Energy bounds for the spin-½ transverse-field Ising chain with Thue–Morse bonds

An infinite chain has spins Sₙ of length ½ (ħ = 1). A bond of type A adds −0.75 SˣₙSˣₙ₊₁ to H, and one of type B adds −SˣₙSˣₙ₊₁. Each site adds −0.75 Sᶻₙ. The letters are those of the infinite word that A → AB, B → BA generates. Bound the ground-state energy per site, e.

Bounds are rounded outwards (lower ones down, upper ones up). Gaps come from the printed bounds.

The word begins ABBABAABBAABABBABAABABBA. The letter counts transform by [[1, 1], [1, 1]], with leading eigenvalue 2, so A and B have frequencies 1/2 and 1/2. Counting longer words in the substituted ones gives theirs likewise. Share each term equally among the windows of three spins that hold it. H is the sum of the windows' operators, so e is at least the mean of their lowest levels.

bonds | frequency | operator | lowest level
AA | 1/6 | −0.375 Sˣ₁Sˣ₂ − 0.375 Sˣ₂Sˣ₃ − 0.25 Sᶻ₁ − 0.25 Sᶻ₂ − 0.25 Sᶻ₃ | −0.4100
AB | 1/3 | −0.375 Sˣ₁Sˣ₂ − 0.5 Sˣ₂Sˣ₃ − 0.25 Sᶻ₁ − 0.25 Sᶻ₂ − 0.25 Sᶻ₃ | −0.4232
BA | 1/3 | −0.5 Sˣ₁Sˣ₂ − 0.375 Sˣ₂Sˣ₃ − 0.25 Sᶻ₁ − 0.25 Sᶻ₂ − 0.25 Sᶻ₃ | −0.4232
BB | 1/6 | −0.5 Sˣ₁Sˣ₂ − 0.5 Sˣ₂Sˣ₃ − 0.25 Sᶻ₁ − 0.25 Sᶻ₂ − 0.25 Sᶻ₃ | −0.4367

So e ≥ −0.4233.

On four spins equal shares give −0.4187. Shares may depend on the word, if they still add up along the chain. These optimized and rounded ones do better:

bonds | frequency | operator | lowest level
AAB | 1/6 | −0.18 Sˣ₁Sˣ₂ − 0.36 Sˣ₂Sˣ₃ − 0.24 Sˣ₃Sˣ₄ − 0.36 Sᶻ₂ − 0.34 Sᶻ₃ − 0.03 Sᶻ₄ | −0.3941
ABA | 1/6 | −0.2 Sˣ₁Sˣ₂ − 0.52 Sˣ₂Sˣ₃ − 0.19 Sˣ₃Sˣ₄ − 0.02 Sᶻ₁ − 0.36 Sᶻ₂ − 0.38 Sᶻ₃ − 0.03 Sᶻ₄ | −0.4319
ABB | 1/6 | −0.2 Sˣ₁Sˣ₂ − 0.5 Sˣ₂Sˣ₃ − 0.26 Sˣ₃Sˣ₄ − 0.02 Sᶻ₁ − 0.36 Sᶻ₂ − 0.34 Sᶻ₃ − 0.05 Sᶻ₄ | −0.4274
BAA | 1/6 | −0.24 Sˣ₁Sˣ₂ − 0.38 Sˣ₂Sˣ₃ − 0.19 Sˣ₃Sˣ₄ − 0.04 Sᶻ₁ − 0.34 Sᶻ₂ − 0.34 Sᶻ₃ − 0.01 Sᶻ₄ | −0.3961
BAB | 1/6 | −0.24 Sˣ₁Sˣ₂ − 0.36 Sˣ₂Sˣ₃ − 0.24 Sˣ₃Sˣ₄ − 0.04 Sᶻ₁ − 0.32 Sᶻ₂ − 0.32 Sᶻ₃ − 0.03 Sᶻ₄ | −0.3900
BBA | 1/6 | −0.26 Sˣ₁Sˣ₂ − 0.5 Sˣ₂Sˣ₃ − 0.19 Sˣ₃Sˣ₄ − 0.04 Sᶻ₁ − 0.34 Sᶻ₂ − 0.36 Sᶻ₃ − 0.03 Sᶻ₄ | −0.4267

So e ≥ −0.4111.

From above, cut the chain into blocks in symmetrized ground states, so that cut bonds average to zero. For example, open blocks have ground energies −0.773 for A, −0.791 for B, −1.589 for AAB, −1.589 for ABA, −1.608 for ABB and −1.607 for BAB. Optimized cuts give e ≤ −0.390 for blocks of up to 2 spins, −0.3999 for 4, −0.4035 for 6, −0.4044 for 8, −0.4054 for 10, −0.4059 for 12 and −0.4062 for 14. With up to six, the main blocks are BBABA (29% of the spins), BABBA (22%) and BBAAB (12%). After 10 substitutions A and B become blocks of 1024 and 1024 spins that tile the chain with the frequencies of A and B. On them, matrix-product states of bond dimension 16 have energies of at most −417.99 and −417.97, so the mean energy over the mean length gives e ≤ −0.40818.

In the optimized lower bounds below, each window may pass to the next any operator on their common spins, which can beat the shares printed above. A gap is the distance to −0.40818, as a fraction of |e| ≈ 0.40818.

spins | words | equal shares | gap | optimized | gap | time
3 | 4 | −0.4233 | 3.7% | −0.4160 | 1.9% | 0.1 s
4 | 6 | −0.4187 | 2.6% | −0.4110 | 0.69% | 0.2 s
5 | 10 | −0.4162 | 2.0% | −0.4093 | 0.27% | 0.6 s
6 | 12 | −0.4147 | 1.6% | −0.40871 | 0.13% | 5 s

Hence −0.40871 ≤ e ≤ −0.40818. The lower bound comes from the optimized windows of six spins in this table, by a separate certificate that is not printed.